Bounds on the lowest ²A₁′ and ⁴E′ levels of LiH₃³⁺ (centred triangle, R = 2.5 bohr)

Three electrons move in the continuum around fixed nuclei: H(1), H(2) and H(3) form an equilateral triangle, at a distance R from Li at its centre, where R = 2.5. In atomic units Ĥ = h₁ + h₂ + h₃ + 1/r₁₂ + 1/r₁₃ + 1/r₂₃, with h = −∇²/2 − 3/r_Li − 1/r_H(1) − 1/r_H(2) − 1/r_H(3). Energies omit the nuclear repulsion, 3·3/2.5 + 3·1/4.33 ≈ 4.293. The point group is D3h, with Li at (0, 0, 0), H(1) at (2.50, 0, 0), H(2) at (−1.25, 2.17, 0) and H(3) at (−1.25, −2.17, 0). In each of the sectors ²A₁′ (totally symmetric) and ⁴E′ (transforming like x), the levels are E₀ ≤ E₁ ≤ …, with each multiplet counted once. Enclose E₀.

Bounds are rounded outwards (lower ones and ρ down, upper ones up). Percentage gaps come from the printed numbers.

The simplest bound unites the centres. With the hydrogen-like g_A = −∇²/2 − 6/r_A, h = (1/2)g_Li + (1/6)g_H(1) + (1/6)g_H(2) + (1/6)g_H(3), so dropping the repulsion and filling each g's shells gives at least −40.5 for doublets (1s² 2s) and −27 for quartets (1s 2s 2p). The states of h below −0.76 are counted by the eigenvalues above 1 of its Birman–Schwinger kernel. Expanding that in 2024 Sturmians, with a bound on the rest, shows that eigenvalue number 33 is at most 0.984, so there are only 32: 7×a₁′ + 7×e′ + 4×a₂″ + 3×e″ + a₂′. Gaussian orbitals |i⟩ approximate those, and 2×a₁′ + 2×e′ + a₂″ more allow for correlation. Bounds on their residuals prove h ≥ Σ eᵢ|i⟩⟨i| − 0.76(1 − P), where P projects on all 39. These are the main ones used below, with their radius about the centre of charge, their mean inverse distance from each kind of centre (which shows where they sit) and their e:

orbital | √⟨r²⟩ | ⟨1/r_Li⟩ | ⟨1/r_H(1)⟩ | e
1a₁′ | 0.576 | 3.00 | 0.40 | −5.710
1e′ | 1.89 | 0.70 | 0.47 | −2.418
2a₁′ | 2.11 | 0.73 | 0.47 | −2.379
1a₂″ | 1.66 | 0.81 | 0.37 | −2.217
2e′ | 2.5 | 0.54 | 0.50 | −1.777
3a₁′ | 2.6 | 0.56 | 0.48 | −1.640
1e″ | 2.7 | 0.44 | 0.34 | −1.452
4a₁′ | 3.4 | 0.45 | 0.30 | −1.313
5a₁′ | 3.4 | 0.35 | 0.34 | −1.172
1a₂′ | 3.5 | 0.33 | 0.34 | −1.120

Without repulsion a configuration has its bare energy, the sum of its e. Bazley's projection restores part of the repulsion: by Cauchy–Schwarz, 1/r₁₂ is at least the operator that is (Q r₁₂ Q)⁻¹ on a set Q of orbital pairs and 0 elsewhere. One use of it is to split Ĥ into pairs, as half the sum of hᵢ + hⱼ + 2/rᵢⱼ. Each term is then above −7.109 (³A₁′) as a triplet and −8.439 (¹A₁′) as a singlet. That gives (3/4)(−7.109 − 8.439) ≥ −11.661 for doublets, which have on average 3/2 pairs of each kind, and (3/2)(−7.109) ≥ −10.664 for quartets, whose three pairs are all triplets. With the three projected repulsions kept together, a state with an electron outside P is only known to lie above the other two electrons' bound plus that electron's −0.76. That is a ceiling on the bounds, at −9.839 − 0.76 = −10.599 for doublets and −7.571 − 0.76 = −8.331 for quartets. With all pairs in Q, the sectors with the lowest bounds are:

sector | lowest configuration | bare | configurations | E₀ ≥
²A₁′ | (1a₁′)² 2a₁′ | −5.710 − 5.710 − 2.379 = −13.799 | 1965 | −11.220
²E′ | (1a₁′)² 1e′ | −5.710 − 5.710 − 2.418 = −13.838 | 3567 | −11.203
²A₂″ | (1a₁′)² 1a₂″ | −5.710 − 5.710 − 2.217 = −13.637 | 1691 | −10.861
²E″ | (1a₁′)² 1e″ | −5.710 − 5.710 − 1.452 = −12.872 | 3021 | ceiling
²A₂′ | (1a₁′)² 1a₂′ | −5.710 − 5.710 − 1.120 = −12.540 | 1597 | ceiling
⁴E′ | 1a₁′ 1e′ 2a₁′ | −5.710 − 2.418 − 2.379 = −10.507 | 1602 | −9.122
⁴A₂′ | 1a₁′ (1e′)² | −5.710 − 2.418 − 2.418 = −10.546 | 790 | −9.075
⁴A₂″ | 1a₁′ 2a₁′ 1a₂″ | −5.710 − 2.379 − 2.217 = −10.306 | 764 | −8.791
⁴E″ | 1a₁′ 1e′ 1a₂″ | −5.710 − 2.418 − 2.217 = −10.345 | 1440 | −8.749
⁴A₁′ | 1a₁′ 1e′ 2e′ | −5.710 − 2.418 − 1.777 = −9.905 | 822 | −8.572

The next bare energies in ²A₁′ are (1a₁′)² 3a₁′ at −13.060, (1a₁′)² 4a₁′ at −12.733 and (1a₁′)² 5a₁′ at −12.592. The next bare energies in ⁴E′ are 1a₁′ 1e′ 2e′ at −9.905, 1a₁′ 2a₁′ 2e′ at −9.866 and 1a₁′ 1e′ 3a₁′ at −9.768. With Q limited to pairs of the lowest orbitals (46 s in all), the ceiling and the first two levels' bounds are:

orbitals | ²A₁′ ceiling | E₀ ≥ | E₁ ≥ | ⁴E′ ceiling | E₀ ≥ | E₁ ≥
3 | −10.804 | −12.424 | −11.685 | −8.850 | −9.972 | −9.868
4 | −10.773 | −11.654 | −11.410 | −8.688 | −9.384 | −9.381
5 | −10.771 | −11.652 | −11.407 | −8.366 | −9.384 | −9.367
8 | −10.754 | −11.401 | −11.308 | −8.359 | −9.166 | −9.020
13 | −10.744 | −11.384 | −11.157 | −8.349 | −9.148 | −8.742
18 | −10.742 | −11.381 | −10.896 | −8.348 | −9.147 | −8.583
32 | −10.732 | −11.368 | −10.762 | −8.344 | −9.141 | −8.575
35 | −10.731 | −11.366 | −10.760 | −8.343 | −9.140 | −8.572
39 | −10.599 | −11.220 | −10.619 | −8.331 | −9.122 | −8.555

For a normalized ψ of K symmetrized correlated Gaussians, λ = ⟨Ĥ⟩ is an upper bound and r = (Ĥ − λ)ψ is the residual. If λ < ρ ≤ E₁, then (Ĥ − E₀)(Ĥ − ρ) ≥ 0, which gives Temple's E₀ ≥ λ − ‖r‖²/(ρ − λ). Even with half its kinetic energy, h is certified to stay above −11.9. So with T the electrons' kinetic energy and any s > 0, Ĥ + c ≥ (T + s)/2 for c = 35.7 + s/2. Dividing the product by Ĥ + c discounts the residual's short wavelengths, and gives the weighted bound E₀ ≥ λ − μ(ρ + c)/(ρ − λ) for a certified μ ≥ 2⟨r|(T + s)⁻¹|r⟩. Both norms are rounded up far enough to cover the rounding of λ.

²A₁′ has ρ = −10.619, s = 10 and c = 40.7:

K | λ | ‖r‖² | μ | Temple's bound | weighted bound | seconds
2 | −10.789 | 36.9 | 0.385 | −227.9 | −78.914 | 0.4
4 | −10.941 | 26.1 | 0.164 | −92.0 | −26.262 | 0.9
8 | −11.006 | 19.2 | 0.0653 | −60.7 | −16.082 | 2.1
16 | −11.035 | 13.0 | 0.0213 | −42.3 | −12.576 | 5.6
32 | −11.044 | 6.11 | 0.00486 | −25.5 | −11.388 | 18
64 | −11.0468 | 2.88 | 0.000956 | −17.78 | −11.1141 | 72
128 | −11.0472 | 1.44 | 0.000169 | −14.42 | −11.0591 | 270

In the last row ρ − λ = 0.4282, so the weighted bound subtracts 0.000169·30.081/0.4282 ≤ 0.0119.

⁴E′ has ρ = −8.555, s = 10 and c = 40.7:

K | λ | ‖r‖² | μ | Temple's bound | weighted bound | seconds
2 | −8.835 | 25.0 | 0.308 | −98.2 | −44.195 | 0.2
4 | −8.982 | 17.7 | 0.108 | −50.5 | −17.113 | 0.5
8 | −9.045 | 12.1 | 0.0600 | −33.8 | −12.982 | 1.3
16 | −9.079 | 6.81 | 0.0199 | −22.1 | −10.300 | 3.8
32 | −9.090 | 5.60 | 0.00727 | −19.6 | −9.527 | 14
64 | −9.094 | 2.54 | 0.00189 | −13.81 | −9.207 | 61
128 | −9.0950 | 1.45 | 0.000451 | −11.79 | −9.1219 | 250

In the last row ρ − λ = 0.5400, so the weighted bound subtracts 0.000451·32.145/0.5400 ≤ 0.0269.

Here are the lower bounds together. In brackets is each one's gap to the best upper bound, relative to the ionization energy (the ion's ground energy, from a separate trial function, less this level's upper bound: −9.681 + 11.047 = 1.366 for ²A₁′) and the mean electron repulsion (1.247 for ⁴E′).

method | ²A₁′ | ⁴E′
united centres | −40.5 (2156%) | −27 (1436%)
bare | −13.799 (201%) | −10.507 (113%)
pairs | −11.661 (45%) | −10.664 (126%)
Bazley, 39 orbitals | −11.220 (13%) | −9.122 (2.2%)
Temple | −14.42 (247%) | −11.79 (216%)
weighted | −11.0591 (0.87%) | −9.1219 (2.2%)
E₀ ∈ | [−11.0591, −11.0472] | [−9.1219, −9.0950]

⁴E′ − ²A₁′ is in [1.9253, 1.9641], and the first row whose bound on ⁴E′ proves that order is "bare". Adding at least 4.292 for the centres puts ²A₁′ above −6.768, at least 0.954 above separated ground-state Li⁺ + H + H⁺ + H⁺ (at most −(3 − 5/16)² − 1/2 ≤ −7.722, by a screened 1s² trial function). Adding at least 4.292 for the centres puts ⁴E′ above −4.830, at least 0.670 above separated ground-state Li²⁺ + H + H + H⁺ (−9/2 − 1/2 − 1/2 = −5.5). With only ²E′ ≥ −11.203 from Bazley's projection, this does not prove ²A₁′ to be the lowest doublet. The lowest quartet is ⁴E′, as the same methods give ⁴A₂′ ≥ −9.075, ⁴A₂″ ≥ −8.791, ⁴E″ ≥ −8.749 and at least −8.572 in every other sector. The last trial functions have these means, which are not bounds (Σ runs over the electrons or their pairs, and equivalent centres are averaged):

state | kinetic energy | r₁₂ | Σ1/rᵢⱼ | Σ1/r_Li | Σ1/r_H(1)
²A₁′ | 8.020 | 2.04 | 2.443 | 5.870 | 1.300
⁴E′ | 6.069 | 2.89 | 1.247 | 4.064 | 1.407